Borromean windows of AAABB and its parts, in exponential wells

Particles move in the three-dimensional continuum at zero total momentum, with H = Σkᵢpᵢ² + gΣxᵢⱼ v(rᵢⱼ), p = −i∇ and v(r) = −exp(−r). Here k = ħ²/2m is 1 for A and 1/5 for B, and x is 0 for AA, 1 for AB and 0.17 for BB. Like particles are bosons. For AAB, ABB, AAAB, AABB and AAABB, numbered as written, bound the critical g above which H has negative spectrum. Which can be bound while none of their parts is?

Bounds are rounded outwards (lower ones down, upper ones up), which can only narrow a proved window. The table's ratios come from the printed bounds, and are also rounded outwards.

Counting nodes at zero energy shows that p² + gv first binds at g₀ ∈ [1.4457, 1.4458]. So a pair binds at g₀(kᵢ + kⱼ)/x, which is in [1.734, 1.735] for AB and [3.401, 3.402] for BB.
If the kinetic energy T is at least Σaᵢⱼpᵢⱼ², with each pᵢⱼ conjugate to rᵢⱼ, then H ≥ 0 for g ≤ g₀ min(a/x). The naive shares (kᵢ + kⱼ)/(number of bodies − 1) drop each pair's overall motion, and Hall and Post's (kᵢ + kⱼ)(mᵢ + mⱼ)/Σm do not. Better still, take a simplex with squared edges Dᵢⱼ, put (Dⱼₗ − Dᵢₗ)/2Dᵢⱼ of each spectator's pₗ into pᵢⱼ, match T whenever pᵢ = −pⱼ and the rest vanish, and tune D until a is nearly proportional to x. Shares and their equations are exact rationals, used unrounded, and decimals of a/x are rounded down. In the other direction, a trial state has negative energy above g = ⟨T⟩/⟨−Σxv⟩.

AAB. For AB, the naive a/x = 3/5 gives 0.867, and Hall and Post's 36/35 gives 1.487. Edges D₁₂ = 64 and D₁₃ = 35 give p₁₂ = (p₁ − p₂)/2 and p₁₃ = (p₁ − p₃)/2 − (29/70)p₂. Matching needs
a₁₂ + (2048/1225) a₁₃ = 2
(1/4) a₁₂ + (1234/1225) a₁₃ = 6/5
so T = (26/1805) p₁₂² + (1715/1444) (p₁₃² + p₂₃²). Now a/x ≥ 1.187, and nothing binds up to 1.716. A Gaussian with ⟨r²⟩ ≈ (27.6, 15.1) has ⟨T⟩ ≤ 0.3560 and ⟨Σxv⟩ ≤ −0.1366, so its energy is negative from g = 2.607.

ABB. For AB and BB, the naive a/x = (3/5, 20/17) gives 0.867, and Hall and Post's (0.6545, 2.139) gives 0.946. Edges D₁₂ = 31 and D₂₃ = 24 give p₁₂ = (p₁ − p₂)/2 − (7/62)p₃ and p₂₃ = (p₂ − p₃)/2. Matching needs
1.3757 a₁₂ + (1/4) a₂₃ ≈ 1.2
0.2997 a₁₂ + a₂₃ ≈ 0.4
so T = 0.84568 (p₁₂² + p₁₃²) + 0.14656 p₂₃². Now a/x ≥ (0.8456, 0.8621), and nothing binds up to 1.222. A Gaussian with ⟨r²⟩ ≈ (15.4, 12.1) has ⟨T⟩ ≤ 0.2740 and ⟨Σxv⟩ ≤ −0.1478, so its energy is negative from g = 1.854.

AAAB. For AB, the naive a/x = 2/5 gives 0.578, and Hall and Post's 9/10 gives 1.301. Edges D₁₂ = 79 and D₁₄ = 43 give p₁₂ = (p₁ − p₂)/2 and p₁₄ = (p₁ − p₄)/2 − (18/43)(p₂ + p₃). Matching needs
(3/2) a₁₂ + 1.6877 a₁₄ ≈ 2
(1/2) a₁₂ + 1.0133 a₁₄ ≈ 1.2
so T ≈ 0.00192 (p₁₂² + p₁₃² + p₂₃²) + 1.183 (p₁₄² + p₂₄² + p₃₄²). Now a/x ≥ 1.183, and nothing binds up to 1.710. A Gaussian with ⟨r²⟩ ≈ (27.7, 15.1) has ⟨T⟩ ≤ 0.5307 and ⟨Σxv⟩ ≤ −0.2050, so its energy is negative from g = 2.589.

AABB. For AB and BB, the naive a/x = (2/5, 0.7843) gives 0.578, and Hall and Post's (3/5, 1.960) gives 0.867. Edges D₁₂ = 125, D₁₃ = 77 and D₃₄ = 46 give p₁₂ = (p₁ − p₂)/2, p₁₃ = (p₁ − p₃)/2 − (24/77)p₂ − (31/154)p₄ and p₃₄ = (p₃ − p₄)/2. Matching needs
a₁₂ + 2.6354 a₁₃ ≈ 2
(1/4) a₁₂ + 1.5395 a₁₃ + (1/4) a₃₄ ≈ 1.2
0.3569 a₁₃ + a₃₄ ≈ 0.4
so T ≈ 0.002025 p₁₂² + 0.7581 (p₁₃² + p₁₄² + p₂₃² + p₂₄²) + 0.1294 p₃₄². Now a/x ≥ (0.7581, 0.7613), and nothing binds up to 1.095. A Gaussian with ⟨r²⟩ ≈ (25.1, 15.5, 9.54) has ⟨T⟩ ≤ 0.4697 and ⟨Σxv⟩ ≤ −0.2827, so its energy is negative from g = 1.662.

AAABB. For AB and BB, the naive a/x = (3/10, 10/17) gives 0.433, and Hall and Post's (0.5538, 1.809) gives 0.800. Edges D₁₂ = 105, D₁₄ = 63 and D₄₅ = 32 give p₁₂ = (p₁ − p₂)/2, p₁₄ = (p₁ − p₄)/2 − (1/3)(p₂ + p₃) − (31/126)p₅ and p₄₅ = (p₄ − p₅)/2. Matching needs
(3/2) a₁₂ + (25/9) a₁₄ = 2
(1/2) a₁₂ + 1.6274 a₁₄ + (1/4) a₄₅ ≈ 1.2
0.3870 a₁₄ + a₄₅ ≈ 0.4
so T ≈ 0.00625 (p₁₂² + p₁₃² + p₂₃²) + 0.7166 (p₁₄² + p₁₅² + p₂₄² + p₂₅² + p₃₄² + p₃₅²) + 0.1227 p₄₅². Now a/x ≥ (0.7166, 0.7215), and nothing binds up to 1.035. A Gaussian with ⟨r²⟩ ≈ (25.8, 15.6, 8.18) has ⟨T⟩ ≤ 0.6573 and ⟨Σxv⟩ ≤ −0.4173, so its energy is negative from g = 1.576.

Sums of correlated Gaussians (their number and time in brackets) give upper bounds. A cluster also has negative spectrum once any part of it does, which gives the better upper bound 1.735 for AAB (from AB) and 1.735 for AAAB (from AB). The last column is the critical g relative to the g at which one of the cluster's pairs first binds, so it is at most 1.
cluster | critical g ≥ | ≤, small basis | ≤, large basis | ratio
AAB | 1.716 | 1.743 (8, 0.2 s) | 1.737 (32, 0.8 s) | [0.989, 1.000]
ABB | 1.222 | 1.472 (8, 0.1 s) | 1.464 (32, 1.0 s) | [0.704, 0.845]
AAAB | 1.710 | 1.749 (6, 0.2 s) | 1.738 (28, 3.3 s) | [0.985, 1.000]
AABB | 1.095 | 1.347 (10, 0.4 s) | 1.341 (48, 9.5 s) | [0.631, 0.774]
AAABB | 1.035 | 1.288 (6, 0.8 s) | 1.277 (28, 20 s) | [0.596, 0.737]
For AAB no window below the pair's 1.734 is proved. ABB is bound with no bound part for 1.464 < g ≤ 1.734. For AAAB no window below the pair's 1.734 is proved. AABB has negative spectrum before any pair does, but ABB is only excluded up to 1.222, so which of them binds first is undecided. AAABB has negative spectrum before any pair does, but AABB is only excluded up to 1.095, so which of them binds first is undecided.